Thermal correlation of the spin-½ XYZ model on the square-centred square–octagon lattice at T = 25

The infinite square-centred square–octagon lattice has sites A to E in each cell (x,y). The bonds are A–B, A–C, A–D, A–E(0,−1), B–C, B–D(−1,0), B–E, C–D, C–E, D–E and their translates, where a bare letter means cell 0. Each site has Pauli matrices X, Y, Z, and H is the sum of XᵢXⱼ − 2 YᵢYⱼ + 4 ZᵢZⱼ over bonds. Bound ⟨Z₁Z₂⟩, where spin 1 is on A and spin 2 is on B, in any equilibrium state at temperature T = 25 that has all of H's symmetries.

Bounds are rounded outwards (lower ones down, upper ones up), unless marked "about". Gaps come from the printed numbers.

In equilibrium no local operator a can lower the free energy, which gives the energy–entropy balance ⟨a†[H,a]⟩/T ≥ ⟨a†a⟩ ln(⟨a†a⟩/⟨aa†⟩). The right side is convex, and so at least its tangent (1 + t)⟨a†a⟩ − c⟨aa†⟩ whenever c ≥ eᵗ.

Number the nearby sites 3 = C, 4 = D, 5 = E(0,−1), 6 = D(−1,0), 7 = E. Then [H, X₁] = 4iZ₁Y₂ + 8iY₁Z₂ + 4iZ₁Y₃ + 8iY₁Z₃ + 4iZ₁Y₄ + 8iY₁Z₄ + 4iZ₁Y₅ + 8iY₁Z₅ and [H, Z₁] = −2iY₁X₂ − 4iX₁Y₂ − 2iY₁X₃ − 4iX₁Y₃ − 2iY₁X₄ − 4iX₁Y₄ − 2iY₁X₅ − 4iX₁Y₅, and so on. Symmetry, with complex conjugation, reduces the averages needed below to m₁ = ⟨Z₁Z₂⟩, m₂ = ⟨X₁X₂⟩, m₃ = ⟨Y₁Y₂⟩, m₄ = ⟨Y₁Y₅⟩, m₅ = ⟨Z₁Z₅⟩, m₆ = ⟨Y₂Y₅⟩, m₇ = ⟨Y₂Y₄⟩, m₈ = ⟨Z₂Z₅⟩, m₉ = ⟨Z₂Z₄⟩, m₁₀ = ⟨X₁X₅⟩, m₁₁ = ⟨X₂X₅⟩, m₁₂ = ⟨X₂X₄⟩, m₁₃ = ⟨Y₁Y₃⟩ and m₁₄ = ⟨X₁X₃⟩. Each inequality is scaled to whole numbers.

For a lower bound:
a = X₂ − X₁ − iY₁Z₂ + iZ₁Y₂ has ⟨a†a⟩ = 4 − 4m₁ − 4m₂ − 4m₃, ⟨aa†⟩ = 4 + 4m₁ − 4m₂ + 4m₃ and ⟨a†[H,a]⟩ = 16 − 48m₁ − 24m₂ + 16m₄ − 32m₅ − 16m₆ − 16m₇ + 32m₈ + 32m₉ − 8m₁₀ + 8m₁₁ + 8m₁₂, and with t = 1, c = 11/4 gives 91 + 427m₁ − 99m₂ + 475m₃ + 16m₄ − 32m₅ − 16m₆ − 16m₇ + 32m₈ + 32m₉ − 8m₁₀ + 8m₁₁ + 8m₁₂ ≥ 0.
a = −iY₂ − X₁Z₂ − iY₁ − Z₁X₂ has ⟨a†a⟩ = 4 − 4m₁ + 4m₂ + 4m₃, ⟨aa†⟩ = 4 + 4m₁ − 4m₂ + 4m₃ and ⟨a†[H,a]⟩ = 24 − 56m₁ + 16m₂ + 40m₃ + 16m₄ − 32m₅ + 16m₆ + 16m₇ + 32m₈ + 32m₉ − 8m₁₀ − 8m₁₁ − 8m₁₂ + 32m₁₃ − 16m₁₄, and with t = 1, c = 11/4 gives 99 + 419m₁ − 459m₂ + 115m₃ + 16m₄ − 32m₅ + 16m₆ + 16m₇ + 32m₈ + 32m₉ − 8m₁₀ − 8m₁₁ − 8m₁₂ + 32m₁₃ − 16m₁₄ ≥ 0.
a = X₂ + X₁ + iY₁Z₂ + iZ₁Y₂ has ⟨a†a⟩ = 4 − 4m₁ + 4m₂ + 4m₃, ⟨aa†⟩ = 4 + 4m₁ + 4m₂ − 4m₃ and ⟨a†[H,a]⟩ = 48 − 80m₁ + 40m₂ + 64m₃ + 16m₄ − 32m₅ + 16m₆ + 16m₇ + 32m₈ + 32m₉ − 8m₁₀ − 8m₁₁ − 8m₁₂ + 32m₁₃ − 16m₁₄, and with t = 3/2, c = 9/2 gives 62 + 155m₁ + 60m₂ − 159m₃ + 4m₄ − 8m₅ + 4m₆ + 4m₇ + 8m₈ + 8m₉ − 2m₁₀ − 2m₁₁ − 2m₁₂ + 8m₁₃ − 4m₁₄ ≥ 0.
The positive operator (1 − Z₂Z₅)(1 + Z₁Z₅) gives 1 − m₁ + m₅ − m₈ ≥ 0.
The positive operator (1 + X₁X₅)(1 − Y₁Y₅) gives 1 − m₄ + m₅ + m₁₀ ≥ 0.
Added with weights 10, 2, 31, 463, 154, these make 3647 + 9450m₁ − 48m₂ + 51m₃ + 162m₄ − 15m₅ − 4m₆ − 4m₇ + 169m₈ + 632m₉ − 4m₁₀ + 2m₁₁ + 2m₁₂ + 312m₁₃ − 156m₁₄ ≥ 0. As no m exceeds 1 in size, m₁ ≥ −124/225, about −0.551.

Imposing this for every a on k connected sites, at 12 equally spaced t up to ±0.6875, with stationarity and positive density matrices on k + 1 sites, is a semidefinite program. Gaps are relative to the size of a 14-site cluster's uncertified −0.14.
k | shapes of k sites | unknown averages | m₁ ≥ | m₁ ≤ | gap | time
1 | 2 | 9 | −1.000 | 1.000 | 1429% | 0.2 s
2 | 3 | 18 | −0.414 | 0.024 | 313% | 0.3 s
3 | 5 | 219 | −0.266 | −0.053 | 152% | 11 s

At k = 3, the range is [−1.000, 1.000] without the balance inequalities, [−0.594, −0.033] with only the negative t, [−0.267, −0.048] with only the positive t, and [−0.275, −0.051] with four t up to ±0.5625. Leaving out stationarity changes neither end by as much as 0.001. At other temperatures, with the t spaced to suit, it is [−0.045, −0.032] at T = 100, [−0.102, −0.051] at T = 50, [−0.630, 0.018] at T = 25/2 and [−0.912, 0.166] at T = 25/4.